One electron on the bare nuclei of C₂H₇ClSi (SMILES CC([SiH3])Cl)

The 11 nuclei of C₂H₇ClSi are fixed by this idealized Z-matrix, in bohr and degrees:
C1
C2 C1 2.9
Si3 C2 3.5 C1 116
Cl4 C2 3.4 C1 109 Si3 −120
H5 C1 2.05 C2 111 Si3 −60
H6 C1 2.05 C2 112 Si3 60
H7 C1 2.05 C2 111 Si3 180
H8 C2 2.05 C1 109 H5 65
H9 Si3 2.8 C2 111 C1 −60
H10 Si3 2.8 C2 112 C1 180
H11 Si3 2.8 C2 110 C1 60
One nonrelativistic electron in ℝ³ has H = −½Δ − Σ Zᵢ/rᵢ in atomic units. We enclose the deepest levels of this ion, C₂H₇ClSi⁴⁹⁺.

Bounds are rounded outwards (lower ones down, upper ones up). Percentages come from the printed numbers.

Near a nucleus Z, the other 10 attract by Φ + U₁ + U₂ + …, where the multipole Uₗ has the angular mean square (Mₗrˡ)²/(2l+1), so M₁ is the field. Its 1s level should be near e = −Z²/2 − Φ. Distances are shown rounded, but all sums use them unrounded.
Si3: Φ = 6/5.44 + 6/3.5 + 17/5.53 + 1/5.85 + 1/5.88 + 1/7.23 + 1/4.63 + 3×1/2.8 ≈ 7.662, so e ≈ −105.662. The fields, 0.56 from Cl4, 0.49 from C2, 0.20 from C1, 0.13 from H9 and 6 more, combine to M₁ = 1.12; M₂ = 0.196 and M₃ = 0.073.
Cl4: Φ = 6/5.14 + 6/3.4 + 14/5.53 + 1/6.98 + 1/5.54 + 1/5.51 + 1/4.42 + 1/6.26 + 1/6.24 + 1/8.004 ≈ 6.643, so e ≈ −151.143. The fields, 0.52 from C2, 0.46 from Si3, 0.23 from C1, 0.051 from H8 and 6 more, combine to M₁ = 1.25; M₂ = 0.236 and M₃ = 0.050.

Cutting space into disjoint balls and their exterior, with Neumann conditions, lowers every level. For a nucleus alone in a ball of radius d, the slopes of hydrogen's regular s and p solutions at Zd give floors, in units of Z²: Cl (d = 0.9) has its first two levels above −0.501×289 and −0.126×289; Si (d = 1) has its first two levels above −0.501×196 and −0.127×196; C (d = 0.7) has no level under −0.522×36; H (d = 0.6) has no level under −2.557. In Cl4's ball the others attract by at most Σ Z/(distance − 0.9) ≈ 6/4.24 + 6/2.5 + 14/4.63 + 1/6.08 + 1/4.64 + 1/4.61 + 1/3.52 + 1/5.36 + 1/5.34 + 1/7.10, which rounds up to 8.3. The exterior's potential is harmonic, so it is lowest on some ball's surface. For each ball, here are that attraction, the floors under its first two levels, and the floor under the potential on its surface.
ball | others | first | second | surface
C1 | 12.6 | −31.4 | – | −21.2
C2 | 16.4 | −35.2 | – | −25.0
Si3 | 10.1 | −108.3 | −35.0 | −24.1
Cl4 | 8.3 | −153.1 | −44.8 | −27.2
H8 (the worst H) | 15.1 | −17.7 | – | −16.8
So at most 2 levels lie under ρ = −44.8, set by Cl4's second level, and the ground energy is at least −153.1, against −1250 for the united atom. The balls tried give no ρ a full hartree above the 1s levels of C, so those aren't enclosed.

With that count, Temple's lower bound lies about σ²/(−44.8 − e) under the energy of a trial function with variance σ². A plain 1s has σ² ≈ M₁²/Z² + 9M₂²/2Z⁴ + 45M₃²/Z⁶. The factor 1 + Σ Uₗ(1/(lZ²) + r/((l+1)Z)), over l ≤ L, cancels those multipoles and gains about 9M₁²/4Z⁴ + 15M₂²/2Z⁶ + 525M₃²/8Z⁸.
Si3: σ² ≈ 1.12²/196 + 0.196²/8537 + 0.073²/167323 ≈ 0.0064, and with every remainder bounded it is at most 0.0064, costing 0.0064/60.9 = 0.00011. Polarizing gains 7.3×10⁻⁵ + 3.8×10⁻⁸ + 2.4×10⁻¹⁰, and leaves σ² ≤ 5.2×10⁻⁶, 7.4×10⁻⁸, 3.9×10⁻⁸ for L = 1, 2, 3.
Cl4: σ² ≈ 1.25²/289 + 0.236²/18560 + 0.050²/536390 ≈ 0.0054, and with every remainder bounded it is at most 0.0055, costing 0.0055/106 = 5.2×10⁻⁵. Polarizing gains 4.2×10⁻⁵ + 1.7×10⁻⁸ + 2.4×10⁻¹¹, and leaves σ² ≤ 3.3×10⁻⁶, 1.8×10⁻⁸, 1.3×10⁻⁸ for L = 1, 2, 3.

Lehmann's method treats the 2 functions together: if (H−λ)(H−ρ) is negative on the span of m of them, m levels lie between λ and ρ. Terms between sites are bounded by Cauchy–Schwarz. This and Ritz's upper bounds take 0.2 s of interval arithmetic. The table has each level's enclosure without polarization, its widths before rounding as L grows, and the best enclosure.
level | near | L=0 | widths at L=1, 2, 3 | best | width/Φ
1 | Cl4 | [−151.143304, −151.143252] | 3×10⁻⁸, 2×10⁻¹⁰, 1×10⁻¹⁰ | [−151.143295033, −151.143295032] | 2×10⁻⁸%
2 | Si3 | [−105.66161, −105.66150] | 8×10⁻⁸, 1×10⁻⁹, 6×10⁻¹⁰ | [−105.661573360, −105.661573358] | 3×10⁻⁸%

To more digits Si3's e is in [−105.6615005, −105.6615004], so level 2 lies between 7.28×10⁻⁵ and 7.30×10⁻⁵ below it. The balls' −153.1 was 1.3% too low.